Bounds from concavity in the ionic Hubbard model on the dimerized chain at n = 1

Spin-½ electrons move on an infinite one-dimensional lattice with sites A and B in each cell. Each cell's bonds, with the far end's cell offset in brackets, are of two types:
  α (strong): A–B, with t = 1
  β (weak): B–A(1), with t = 0.8
Each site has two bonds.

  H = −Σ_bonds t T_ij + Σ_sites [(U/2) q_i² + ε q_i],

with T_ij = Σ_σ (c†_iσ c_jσ + h.c.) and q_i = n_i − 1. Here U = 6; ε = 1 on A; ε = −1 on B. There is n = 1 electron per site, and e is the ground-state energy per site. Let x = 0.8 be the hopping on the β bonds. What do energy bounds at other values of x prove about w = ⟨∂H/∂x⟩ per site, in any ground state at x = 0.8?

Bounds on e and w are rounded outwards (lower ones down, upper ones up). Gaps come from the printed numbers.

Here w = −0.5⟨T_ij on β bonds⟩, averaged over equivalent terms. The ground state at x = 0.8 is a trial state at any other x, so e(x) ≤ e(0.8) + (x − 0.8)w. A lower bound at a larger x therefore limits w from below, and one at a smaller x from above.

Lower bounds come from Anderson's argument. In a symmetry-averaged state equivalent terms have equal means, so one cell of H − μ Σ q_i has the same mean as any cluster operator h with the same total coefficient for each type of term. That mean is at least the lowest level of h over all particle numbers. The coefficients are optimized on the sites A0 B0 A1 B1, and then on A0 B0 A1 B1 A2 B2 A3, there with T_ij and S_i·S_j allowed on further pairs (S_i the spin at i), in 4 s a point. Sites are named by position, so B1 is site B of cell 1. Upper bounds are from matrix-product states of bond dimension up to 56. The gap between the two is given relative to the energy that the upper bound gains over uncorrelated sites, filled at random so as to minimize just the on-site terms. These have energy 0.

At x = 0.8, with sites numbered from 1 as listed, the coefficients on four sites, at μ = 0, round to
  h = −0.5 T_12 − 0.5 T_34 − 0.8 T_23 + 0.25 q_1² + 2.75 q_3² + 2.75 q_2² + 0.25 q_4² + 0.07 q_1 + 0.93 q_3 − 0.93 q_2 − 0.07 q_4.
With 0, 1, 2, … electrons the lowest levels are about 6.00, 1.96, −0.20, −0.59, −0.897, −0.59, −0.20, 1.96, 6.00. The proved minimum gives e ≥ −0.8972/2 = −0.4486.

At x = 1.6, the coefficients on four sites, at μ = 0, round to
  h = −0.5 T_12 − 0.5 T_34 − 1.6 T_23 + 0.14 q_1² + 2.86 q_3² + 2.86 q_2² + 0.14 q_4² + 0.04 q_1 + 0.96 q_3 − 0.96 q_2 − 0.04 q_4.
The levels are about 6.00, 1.22, −1.42, −1.66, −1.808, −1.66, −1.42, 1.22, 6.00. The proved minimum gives e ≥ −1.8076/2 = −0.9038.

The table's other lower bounds, including all those on 7 sites, come from separate certificates that are not shown. Unless stated otherwise, what follows uses the better lower bound in each row.
x | lower bound, 4 sites | lower bound, 7 sites | upper bound | gap
0 | −0.3301 | −0.3301 | – | –
0.2 | −0.3357 | −0.3338 | – | –
0.4 | −0.3539 | −0.3454 | −0.3451 | 0.087%
0.6 | −0.3895 | −0.3667 | – | –
0.8 | −0.4486 | −0.4023 | −0.3990 | 0.83%
1.2 | −0.6418 | −0.5681 | – | –
1.6 | −0.9038 | −0.8334 | −0.8294 | 0.48%
2.4 | −1.5254 | −1.4633 | – | –
3.2 | −2.2115 | −2.1568 | – | –

The chords from x = 0.8 are:
  to 0: w ≤ (−0.3990 + 0.3301)/0.8 ≤ −0.086
  to 0.2: w ≤ (−0.3990 + 0.3338)/0.6 ≤ −0.108
  to 0.4: w ≤ (−0.3990 + 0.3454)/0.4 ≤ −0.134
  to 0.6: w ≤ (−0.3990 + 0.3667)/0.2 ≤ −0.161
  to 1.2: w ≥ (−0.5681 + 0.3990)/0.4 ≥ −0.423
  to 1.6: w ≥ (−0.8334 + 0.3990)/0.8 ≥ −0.543
  to 2.4: w ≥ (−1.4633 + 0.3990)/1.6 ≥ −0.666
  to 3.2: w ≥ (−2.1568 + 0.3990)/2.4 ≥ −0.733
So −0.423 ≤ w ≤ −0.161, from x = 1.2 and 0.6. The trial state has −0.206 (uncertified). With four sites the range is −0.607 to −0.112.

At x = 0.4 the best chords go to 0.6 and 0.2: w ≥ (−0.3667 + 0.3451)/0.2 ≥ −0.108 and w ≤ (−0.3451 + 0.3338)/0.2 ≤ −0.056, against −0.079 in the trial state.
At x = 1.6 the best chords go to 2.4 and 1.2: w ≥ (−1.4633 + 0.8294)/0.8 ≥ −0.793 and w ≤ (−0.8294 + 0.5681)/0.4 ≤ −0.653, against −0.726 in the trial state.
Thus w falls by at least 0.545 from x = 0.4 to 1.6. Concavity also fills in the table: e(1) is at least the average of −0.4023 and −0.5681, so at least −0.4852, and at most −0.3990 + 0.2 × (−0.161) ≤ −0.4312.